Moment bounds for ions of spin 1 and 3/2 joined by a ligand at 150°

The cluster has seven orbitals and nine electrons, with model parameters in eV:
- ion A: orbitals d₁ and d₂ at ε = −8; U = 6, J = 1
- ligand L: orbitals x and y at ε = −6; U = 4, J = 1.2
- ion B: orbitals d₁, d₂ and d₃ at ε = −12; U = 6, J = 1
Each atom has Σ εᵢnᵢ + U Σ nᵢ↑nᵢ↓, plus Kanamori's (U − 5J/2)nᵢnⱼ − 2J Sᵢ·Sⱼ + J(c†ᵢ↑c†ᵢ↓cⱼ↓cⱼ↑ + h.c.) for each pair of its orbitals. The hopping −t Σσ (c†ᵢσ cⱼσ + h.c.) has t = 0.97 for A(d₁)–L(x); t = −0.97 for B(d₁)–L(x); t = 0.26 for A(d₁)–L(y) and B(d₁)–L(y).

E(S) is this finite model's lowest energy with total spin S, measured from −52 eV, the rounded minimum without hopping. Do high-degree operators on single atoms or bilinears between atoms give the better lower bound?

Bounds are rounded outwards (lower ones down, upper ones up). Gaps and percentages come from the printed numbers, and those marked ≤ are rounded up.

Writing n(s) for n electrons with spin s, the interacting atoms have these lowest energies at and near their fillings:
- A: 1(1/2) at −8; 2(0) at −11; 2(1) at −13; 3(1/2) at −11
- L: 2(0) at −9.2; 2(1) at −11.6; 3(1/2) at −12; 4(0) at −12
- B: 2(0) at −19; 2(1) at −21; 3(1/2) at −24; 3(3/2) at −27; 4(0) at −23; 4(1) at −25

Without hopping, a lowest state has 2(1) on A, 4(0) on L and 3(3/2) on B, at −13 − 12 − 27. With it, numerical eigenvectors give E(1/2) ≤ −0.8433, E(3/2) ≤ −0.8145 and E(5/2) ≤ −0.7607. For certified lower bounds we minimize ⟨H⟩ over symmetric moments that make ⟨X†Y⟩ positive semidefinite for X and Y in one list for the whole cluster, in a state annihilated by Σnᵢ − 9, by the total Sᶻ − S and S⁺, and by operators that lead to an impossible sector. The list always has 1, c, c† and the bilinears within each atom.

One route adds the bilinears between atoms, which gives the D, Q and G conditions. The other makes each interacting atom's density matrix positive, and adds the spin-½ parts of its cubic operators c†cc and quintic ones c†c†ccc, with adjoints, in which just one orbital, a hopping one, appears an odd number of times. For example, with A's orbitals numbered in order, the commutator of c₁↑ with that atom's energy is −8c₁↑ + 6n₁↓c₁↑ + 3n₂↑c₁↑ + 4n₂↓c₁↑ − S⁻₂c₁↓ + c†₁↓c₂↓c₂↑. Spin dressing adds Sᶻc↑ + S⁻c↓, with an ion's spin and another atom's hopping electron.

constraints | moments for each S | seconds | E(1/2) ≥ | E(3/2) ≥ | E(5/2) ≥ | gap/|E(1/2)|
atomic density matrices | 211, 211, 211 | 0.6 | −1.424 | −1.226 | −0.7631 | 69%
those + cubic | 451, 451, 451 | 1.9 | −0.9126 | −0.8882 | −0.7608 | 8.2%
those + cubic + quintic | 1335, 1335, 1335 | 22 | −0.9053 | −0.8813 | −0.7608 | 7.4%
DQG | 359, 359, 359 | 0.8 | −0.8521 | −0.8147 | −0.7608 | 1.0%
DQG + atomic density matrices | 409, 409, 409 | 2.2 | −0.8519 | −0.8147 | −0.7608 | 1.0%
both routes | 1453, 1453, 1453 | 29 | −0.8478 | −0.8146 | −0.7608 | 0.53%
both + spin dressing | 1807, 1807, 1807 | 55 | −0.8447 | −0.8146 | −0.7608 | 0.17%

For the doublet, which hopping takes down to −0.843 eV, the atomic route leaves 7.0 times the gap that DQG does. The trial states put the quartet 28.8 meV above the doublet, and the table proves at least 28.7 meV. These are some uncertified optimal moments for S = 1/2, each rounded on its own, where a hop is Σσ (c†c + h.c.).

mean of | first row | with cubic | DQG | last row | trial state, symmetrized
electrons in A(d₁) | 1.000 | 1.056 | 1.141 | 1.137 | 1.138
electrons in A(d₂) | 1.123 | 1.143 | 1.002 | 1.000 | 1.000
electrons in L(x) | 1.576 | 1.693 | 1.724 | 1.735 | 1.736
electrons in L(y) | 1.986 | 1.973 | 1.986 | 1.984 | 1.984
electrons in B(d₁) | 1.000 | 1.083 | 1.145 | 1.142 | 1.141
electrons in B(d₂) | 1.158 | 1.026 | 1.002 | 1.000 | 1.000
spin squared on A | 1.847 | 1.728 | 1.811 | 1.820 | 1.821
spin squared on B | 3.197 | 3.494 | 3.480 | 3.492 | 3.494
hop A(d₁)–L(x) | 1.156 | 0.799 | 0.739 | 0.723 | 0.720
hop A(d₁)–L(y) | 0.110 | 0.221 | 0.140 | 0.148 | 0.150
hop L(x)–B(d₁) | −1.156 | −0.769 | −0.733 | −0.719 | −0.716
hop L(y)–B(d₁) | 0.110 | 0.213 | 0.139 | 0.147 | 0.149
spin product of A and B | −1.991 | −2.134 | −2.181 | −2.198 | −2.201

Scaling every hopping changes the comparison as follows, leaving out S = 5/2 (within 1 meV throughout).

S | factor | E(S) ≤ | with cubic | gap | DQG | gap
1/2 | 0.25 | −0.062034 | −0.06277 | 1.2% | −0.062078 | 0.071%
1/2 | 0.5 | −0.23786 | −0.2471 | 3.9% | −0.23854 | 0.29%
1/2 | 2 | −2.6517 | −2.878 | 8.5% | −2.7108 | 2.2%
1/2 | 4 | −7.3424 | −7.960 | 8.4% | −7.451 | 1.5%
3/2 | 0.25 | −0.061784 | −0.06252 | 1.2% | −0.061786 | ≤0.01%
3/2 | 0.5 | −0.23461 | −0.2439 | 4.0% | −0.23462 | ≤0.01%
3/2 | 2 | −2.5324 | −2.775 | 9.6% | −2.5336 | 0.047%
3/2 | 4 | −7.2072 | −7.652 | 6.2% | −7.2205 | 0.18%